Temple and Schur bounds for Fe₃ as a sulfide-bridged triangle

All 3 sites are Fe³⁺ (s = 5/2). H = Σ J Sᵢ·Sⱼ over 3 bonds (model values, cm⁻¹):
J = 330 on 2–3
J = 270 on 1–2
J = 250 on 1–3
Bound E(S), the lowest energy of total spin S, and find the ground state's spin.

Bounds are rounded outwards (lower ones down, upper ones up), and the terms of Schur's sum are rounded up. Errors and differences come from the printed numbers.

With S(…) summing spins, H is H₀ = 330 S₂·S₃ + 250 S₁·S(2,3) plus V = 20 S₁·S₂. If S(2,3) has spin a, H₀ has Kambe's levels ε = 40 a(a+1) + 125 S(S+1) − 3981.25. Also 20 S₁·S₂ ≥ −20×(5/2)×(5/2 + 1) = −175.

By Weyl, a sector's nth level is at least its nth ε − 175; ρ is this bound for n = 2. Its first Kambe state has ⟨H⟩ = η ≥ E, where each bond of V adds J × projection factors × the dot product of the groups it joins. V's squared elements w to other states follow from 6j symbols, and only nonzero ones are listed. Temple gives E ≥ η − Σw/(ρ − η) if η < ρ. The Schur complement gives E ≥ L if L < ρ and Σ w/(ε − 175 − L) ≤ η − L.

S = 3/2, 4 multiplets: a = 1 at ε = −3432.5, 2 at −3272.5, 3 at −3032.5, 4 at −2712.5.
  η = −3432.5 + 20×(1/2)×(−7/2) = −3467.5, and ρ = −3447.5.
  To a = 2 at −3272.5: w = 20²×42/5 = 3360
  Temple: E ≥ −3467.5 − 3360/20 ≥ −3635.5, worse than Weyl's −3607.5.
  Schur: L = −3516.4 works, as 3360/68.9 ≤ 48.77 ≤ 48.9.

S = 1/2, 2 multiplets: a = 2 at ε = −3647.5, 3 at −3407.5.
  η = −3647.5 + 20×(1/2)×(−7) = −3717.5, and ρ = −3582.5.
  To a = 3 at −3407.5: w = 20²×27/16 = 675
  Temple: E ≥ −3717.5 − 675/135 ≥ −3722.5.
  Schur: L = −3722.4 works, as 675/139.9 ≤ 4.83 ≤ 4.9.

Diagonalization certifies −3489.1767 ≤ E(3/2) ≤ −3489.1766. Errors from that upper end, relative to η − E ≈ −3467.5 + 3489.1766 = 21.6766, with Schur and Ritz keeping the lowest Kambe states exactly:
  Weyl: ≥ −3607.5 (546%)
  Temple: ≥ −3635.5 (675%)
  1 state: ≥ −3516.4 (126%), ≤ −3467.5 (100%)
  2 states: ≥ −3489.44 (1.2%), ≤ −3488.38 (3.7%)
  3 states: ≥ −3489.1770 (<0.01%), ≤ −3489.1730 (0.017%)

For other spins Weyl gives E(5/2) ≥ −3062.5 from a = 0, E(7/2) ≥ −2107.5 from a = 1, E(9/2) ≥ −822.5 from a = 2, and no less for the rest. So S = 1/2 is lowest, by between −3489.1767 + 3717.5 = 228.3233 and −3489.1766 + 3722.4 = 233.2234 cm⁻¹.